The transverse-field Ising model on a 13-site fragment of the face-centred cubic lattice, at Γ = 1

With Pauli matrices on 13 sites, H = C − Γ Σ Xᵢ and C = Σ J ZᵢZⱼ over 26 bonds:
J = −1 on 1–3, 1–5, 1–6, 1–9, 2–4, 2–6, 2–7, 2–10, 3–5, 3–8, 3–9, 4–7, 4–10, 4–11, 5–8, 5–9, 6–9, 6–10, 6–13, 7–10, 7–11, 9–12, 9–13, 10–12, 10–13, 12–13
Bound the lowest energy E₀.

Bounds are rounded outwards (lower ones down, upper ones up), and the values g(b) are rounded down before they are summed. Errors come from the printed bounds.

C is least, −26, in 2 configurations, such as all up. So −26 − 13×1 = −39 ≤ E₀ ≤ −26. Give each site half of its bonds' energy, of size at most ½Σ|J|. Xᵢ anticommutes with that, so E₀ ≥ −2×√(1² + 1²) − √(1² + 1.5²) − 7×√(1² + 2²) − √(1² + 2.5²) − 2×√(1² + 3²) ≥ −29.301.

No off-diagonal element is positive, so E₀ ≥ min Hψ/ψ over configurations, for any ψ > 0 (Barta). Take ψ = r^(C/2) with r = 0.68. If flipping site i raises C by 2bᵢ, then Hψ/ψ = Σ g(bᵢ) with g(b) = −b/2 − 0.68ᵇ, which is at least −3.099 at b = 6, −2.646 at 5, −2.214 at 4, −1.815 at 3, −1.463 at 2, −1.18 at 1, −1 at 0, −0.971 at −1, −1.163 at −2, −1.681 at −3, −2.677 at −4, −4.378 at −5, −7.115 at −6. The worst configuration at 9 of the 20 values of C:
C | configurations | down spins of the worst | Hψ/ψ
−26 | 2 | {} | 2g(6) + g(5) + 7g(4) + g(3) + 2g(2) ≥ −29.083
−22 | 4 | {8} | 2g(6) + g(5) + 5g(4) + g(3) + 3g(2) + g(−2) ≥ −27.281
−20 | 2 | {12} | g(5) + 8g(4) + 3g(2) + g(−3) ≥ −26.428
−14 | 80 | {9} | g(6) + 3g(4) + g(3) + 6g(2) + g(1) + g(−6) ≥ −28.629
−12 | 80 | {6,8} | 4g(4) + g(3) + 6g(2) + g(−2) + g(−5) ≥ −24.99
−4 | 700 | {4,6,8} | g(4) + g(3) + 6g(2) + 2g(0) + g(−2) + g(−4) + g(−5) ≥ −23.025
−2 | 904 | {9,10} | 8g(2) + g(1) + g(0) + g(−1) + 2g(−6) ≥ −29.085
2 | 1200 | {8,9,10} | 5g(2) + g(1) + 3g(0) + g(−1) + g(−2) + 2g(−6) ≥ −27.859
14 | 4 | {3…7,12} | g(0) + 10g(−2) + g(−3) + g(−5) ≥ −18.689
The other 11 values of C give at least −27.403, so Barta's bound is E₀ ≥ −29.085.

The eigenvector certifies −27.80081 ≤ E₀ ≤ −27.80080. It has mean X ≈ 0.28, and weight ≈ 0.75 on the 2 minima of C. Optimized Barta and Rayleigh bounds, with sizes counted after symmetry, and errors from that upper end relative to the 1.8008 that it gains below −26:
  log ψ ∝ C (1 parameter): −29.080 (71%) and −27.285 (29%)
  a weight per bond (11 parameters, 0.1 s): −28.158 (20%) and −27.473 (18%)
  + ZᵢZⱼ at distance 2 (22 parameters, 0.1 s): −27.971 (9.5%) and −27.689 (6.2%)
  + all ZᵢZⱼ (32 parameters, 0.1 s): −27.918 (6.5%) and −27.752 (2.7%)
  + any function of each bᵢ (46 parameters, 0.7 s): −27.818 (0.96%) and −27.7925 (0.46%)
Minimizing ⟨H⟩ subject only to ⟨O†O⟩ ≥ 0 needs no enumeration. It gives −28.029 (13%; 103 moments) with O spanned by 1 and single Paulis, −28.029 (13%; 266 moments) with bond ZZ too and −27.8053 (0.25%; 1851 moments, 4 s) with all bond strings.

The two simple lower bounds at other fields, each retuned:
Γ | anticommutation ≥ | r | Barta ≥ | E₀ ≤
0.25 | −26.23 | 0.53 | −26.34 | −26.11
3 | −47.31 | 0.836 | −45.48 | −42.48
10 | −132.79 | 0.9491 | −131.70 | −130.72